A donor with 19 nuclei, in a field

An electron spin 1/2 has H = 300 Sᶻ + Σ A S·I (model values, MHz) with 1 × ²⁰⁹Bi (I = 9/2, A = 20), 6 × ²⁹Si (I = 1/2, A = 15) and 12 × ²⁹Si (I = 1/2, A = 6). Bound the lowest energy E at M = Sᶻ + Σ Iᶻ = −6, 0 and 10.

Bounds are rounded outwards (lower ones down, upper ones up), and the pieces' minima and the coefficients in Hψ/ψ are rounded down. Gains and percentages come from the printed bounds.

A star of bonds has no sign problem, so by Perron–Frobenius each group's total spin K is maximal in the lowest state, K = (9/2, 3, 6). Give each a piece A S·K + βSᶻ − μm, with m = Sᶻ + Kᶻ. These sum to H − μM if Σβ = 300 + 2μ, and then E ≥ μM + the sum of their minima. Their lower Breit–Rabi levels are −A/4 − μm − ½√(A²(K+½)² + 2Aβm + β²), or AK/2 ± β/2 − μm in the stretched states m = ±(K+½). With μ = 0, β = (150, 103, 47) gives E ≥ −123.849 − 76.363 − 42.828 = −243.04 at every M.

Barta's bound is E ≥ min Hψ/ψ for any ψ > 0, with the off-diagonal elements made negative. View a group as 2K qubits with n up, and take ψ = Π zⁿ. To the diagonal energy, flip-flops add −Σ|A|z(2K − n)/2 with the electron up, and −Σ|A|n/(2z) with it down.

M = −6. The basis state Sᶻ = −1/2, Kᶻ = (7/2, −3, −6) gives E ≤ −(300 + 20×7/2 − 15×3 − 6×6)/2 = −144.5. With μ = −7.7 the minima are:
  A = 20, β = 136, at m = 1: −5 + 7.7 − ½√(100² + 5440 + 136²) ≥ −89.409
  A = 15, β = 97.6, at m = −3/2: −3.75 − 11.55 − ½√(52.5² − 4392 + 97.6²) ≥ −59.713
  A = 6, β = 51, at m = −11/2: −1.5 − 42.35 − ½√(39² − 3366 + 51²) ≥ −57.598
So E ≥ −89.409 − 59.713 − 57.598 + 46.2 = −160.52. With z = (2.3, 1.1, 0.27), Hψ/ψ is at least:
  electron up, Σn = 7: −201.72 + 33n₁ + 15.75n₂ + 3.81n₃, least at (0, 0, 7): −175.05
  electron down, Σn = 8: −64.5 − 14.348n₁ − 14.319n₂ − 14.112n₃, least at (8, 0, 0): −179.284
So E ≥ −179.284 by Barta. Diagonalizing 77 states certifies [−157.3044, −157.3043], with ⟨Kᶻ⟩ ≈ (1.23, −1.00, −5.80).

M = 0. The basis state Sᶻ = −1/2, Kᶻ = (9/2, 2, −6) gives E ≤ −(300 + 20×9/2 + 15×2 − 6×6)/2 = −192. With μ = −5.8 the minima are:
  A = 20, β = 115, at m = 4: −5 + 23.2 − ½√(100² + 18400 + 115²) ≥ −83.812
  A = 15, β = 104.4, at m = 3/2: −3.75 + 8.7 − ½√(52.5² + 4698 + 104.4²) ≥ −62.788
  A = 6, β = 69, at m = −13/2 (stretched): 18 − 34.5 − 37.7 ≥ −54.200
So E ≥ −83.812 − 62.788 − 54.200 = −200.8. With z = (2.7, 2.7, 1), Hψ/ψ is at least:
  electron up, Σn = 13: −336 + 37n₁ + 27.75n₂ + 6n₃, least at (0, 1, 12): −236.25
  electron down, Σn = 14: −64.5 − 13.704n₁ − 10.278n₂ − 6n₃, least at (9, 5, 0): −239.226
So E ≥ −239.226 by Barta. Diagonalizing 132 states certifies [−197.349, −197.348], with ⟨Kᶻ⟩ ≈ (4.06, 2.23, −5.81).

M = 10. The basis state Sᶻ = −1/2, Kᶻ = (9/2, 3, 3) gives E ≤ −(300 + 20×9/2 + 15×3 + 6×3)/2 = −226.5. With μ = −2.4 the minima are:
  A = 20, β = 118, at m = 4: −5 + 9.6 − ½√(100² + 18880 + 118²) ≥ −98.846
  A = 15, β = 84.2, at m = 5/2: −3.75 + 6 − ½√(52.5² + 6315 + 84.2²) ≥ −61.313
  A = 6, β = 93, at m = 7/2: −1.5 + 8.4 − ½√(39² + 3906 + 93²) ≥ −52.422
So E ≥ −98.846 − 61.313 − 52.422 − 24 = −236.581. With z = (10.85, 14.8, 38.5), Hψ/ψ is at least:
  electron up, Σn = 23: −2964 + 118.5n₁ + 118.5n₂ + 118.5n₃, least at (9, 6, 8): −238.5
  electron down, Σn = 24: −64.5 − 10.922n₁ − 8.007n₂ − 3.078n₃, least at (9, 6, 9): −238.542
So E ≥ −238.542 by Barta. Diagonalizing 25 states certifies [−230.409, −230.408], with ⟨Kᶻ⟩ ≈ (4.43, 2.95, 3.11).

Each bound's distance from the upper end of E's enclosure, relative to that end's gain below the basis state. The last two bounds optimize a log ψ that is quadratic in the n's:
M | gain | pieces | Barta | quadratic, lower | quadratic, upper
−6 | 12.8043 | 25% | 172% | −157.55 (1.9%) | −157.3021 (0.017%)
0 | 5.348 | 65% | 783% | −198.74 (26%) | −197.325 (0.43%)
10 | 3.908 | 158% | 208% | −231.29 (23%) | −230.394 (0.36%)